Building a superpotential for a charge with two screening lengths, one function at a time

In the continuum in three dimensions, H = −½∇² + V(r) in atomic units, with V(r) = −(12e^(−r) + 2e^(−4r))/r. Bound the lowest level E with ℓ = 0 and with ℓ = 1 by factorizing H. Errors are relative to the binding energy.

Bounds are rounded outwards (lower ones down, upper ones up). Errors come from the printed numbers, unless stated otherwise.

For ℓ = 0 and any φ(r), let A = d/dr − 1/r + φ. On reduced radial functions H = ½A†A + L, where L = V + ½(φ′ + 2φ/r − φ²), so E ≥ inf L (Barta), as A†A ≥ 0. If the solution of Au = 0 has a finite norm and energy, it gives the upper bound ⟨L⟩. Maximizing inf L is a convex problem. Of 27 candidate terms, each step adds the one that does best and can be rounded and proved in interval arithmetic, with near ties going to the shorter formula. A few of the others, picked by rank, are compared with it, using unrounded and uncertified optima. The tables give each step's bounds, L at a few radii, and the time to round and prove the lower bound. Errors are measured from the middle of the node count's interval.

1. Alone, 1/(0.5 + r) leaves an error of 15%. Using e^(−2r) instead would make it 1.1 times as large, and using a constant instead would make it 1.5 times as large. With φ = 8/(0.5 + r), L = 8/(r(0.5 + r)) − 36/(0.5 + r)² − 12e^(−r)/r − 2e^(−4r)/r ≥ −91.8, tightest at r ≈ 0.069. Here u = r (0.5 + r)⁻⁸.
2. Adding r e^(−2r) removes 97% of the error. That gain would be 99% as large with a constant, 93% with e^(−5r) and under 1% with 1/r. With φ = 7/(0.5 + r) + 26.5r e^(−2r), L = 7/(r(0.5 + r)) − 28/(0.5 + r)² − 12e^(−r)/r + 39.75e^(−2r) − 26.5r e^(−2r) − 185.5r e^(−2r)/(0.5 + r) − 2e^(−4r)/r − 351.125r²e^(−4r) ≥ −80.39, tightest at r ≈ 0.10. Here u = r (0.5 + r)⁻⁷ exp(6.625e^(−2r) + 13.25r e^(−2r)).
3. Adding a constant removes 97% of the error. That gain would be 84% as large with r e^(−25r²), 59% with r e^(−5r) and 11% with 1/r. With φ = 0.95/(0.5 + r) + 2.29r e^(−2r) + 12.1044, L = 12.1044/r − 73.25824968 + 0.95/(r(0.5 + r)) − 11.49918/(0.5 + r) − 0.92625/(0.5 + r)² − 12e^(−r)/r + 3.435e^(−2r) − 30.009076r e^(−2r) − 2.1755r e^(−2r)/(0.5 + r) − 2e^(−4r)/r − 2.62205r²e^(−4r) ≥ −80.073, tightest at r ≈ 0.047 and 0.18.
4. Adding 1/(0.2 + r) removes 87% of the error. That gain would be 95% as large with r/(0.25 + r²). With φ = 0.74/(0.5 + r) + r e^(−2r) + 12.6399 − 0.02398/(0.2 + r), φ′ = −2.96/(1 + 2r)² + (1 − 2r)e^(−2r) + 0.5995/(1 + 5r)² and L ≥ −80.063, tightest at r ≈ 0.067 and 0.19.

A validated node count gives −80.0615372 < E < −80.0615371.
step | lower | error | upper | error | L(0.01) | L(0.048) | L(0.096) | L(0.17) | L(0.3) | time
1 | −91.8 | 15% | −78.6 | 1.8% | 50.0 | −88.4 | −89.3 | −75.5 | −54.6 | 20 ms
2 | −80.39 | 0.41% | −80.049 | 0.016% | −80.22 | −80.26 | −80.39 | −79.99 | −76.47 | 30 ms
3 | −80.073 | 0.014% | −80.0615298 | 9.2×10⁻⁶% | −79.839 | −80.073 | −80.065 | −80.072 | −79.988 | 60 ms
4 | −80.063 | 0.0018% | −80.06153680 | 4.4×10⁻⁷% | −80.0498 | −80.0623 | −80.0625 | −80.0628 | −80.0487 | 90 ms

Refitting without one term multiplies the final unrounded error by 330 (1/(0.5 + r)), 81 (r e^(−2r)), 130 (a constant) and 7.8 (1/(0.2 + r)). At step 3 the dual optimum (uncertified), the lowest-energy distribution that these terms can't rule out, puts probabilities 0.5178 and 0.4822 at r ≈ 0.0464 and 0.177. Its ⟨r⟩ ≈ 0.109 and ⟨V⟩ ≈ −176 compare with the true 0.108 and −176.

For ℓ = 1, L = V + ½(φ′ + 4φ/r − φ²).

1. Alone, 1/(1 + r) leaves an error of 19%. Using e^(−r) instead would make it 1.4 times as large, and using 1/√r instead would make it 3.2 times as large. With φ = 8.4/(1 + r), L = 16.8/(r(1 + r)) − 39.48/(1 + r)² − 12e^(−r)/r − 2e^(−4r)/r ≥ −12, tightest at r ≈ 0.28. Here u = r² (1 + r)^(−8.4).
2. Adding r/(1 + r²) removes 95% of the error. That gain would be 99.9% as large with a constant. With φ = 7.11/(1 + r) + 3.62r/(1 + r²), L = 14.22/(r(1 + r)) + 9.05/(1 + r²) − 28.83105/(1 + r)² − 25.7382r/((1 + r)(1 + r²)) − 12e^(−r)/r − 10.1722r²/(1 + r²)² − 2e^(−4r)/r ≥ −10.204, tightest at r ≈ 0.17 and 0.49. Here u = r² (1 + r²)^(−1.81) (1 + r)^(−7.11).
3. Adding a constant removes 96% of the error. That gain would be 65% as large with r e^(−r²). With φ = 2.58/(1 + r) + 0.21r/(1 + r²) + 4.4324, L = 8.8648/r − 9.82308488 + 5.16/(r(1 + r)) − 11.435592/(1 + r) + 0.525/(1 + r²) − 0.930804r/(1 + r²) − 4.6182/(1 + r)² − 0.5418r/((1 + r)(1 + r²)) − 12e^(−r)/r − 0.23205r²/(1 + r²)² − 2e^(−4r)/r ≥ −10.1226, tightest at r ≈ 0.20 and 0.58.

A validated node count gives −10.1189054 < E < −10.1189053.
step | lower | error | upper | error | L(0.08) | L(0.22) | L(0.37) | L(0.58) | L(1) | time
1 | −12 | 19% | −9.81 | 3.1% | 4.0 | −11.5 | −11.5 | −9.4 | −5.9 | 20 ms
2 | −10.204 | 0.84% | −10.1129 | 0.059% | −9.722 | −10.177 | −10.172 | −10.169 | −9.00 | 40 ms
3 | −10.1226 | 0.037% | −10.1189037 | 0.000016% | −10.0536 | −10.1222 | −10.1194 | −10.1225 | −10.0982 | 90 ms

At step 3 the dual optimum (uncertified), the lowest-energy distribution that these terms can't rule out, puts probabilities 0.4737, 0.5222 and 0.0041 at r ≈ 0.210, 0.564 and 5.35. Its ⟨r⟩ ≈ 0.416 and ⟨V⟩ ≈ −30.4 compare with the true 0.398 and −30.5.

These factorizations alone put the excitation energy between 69.9389 and 69.9441.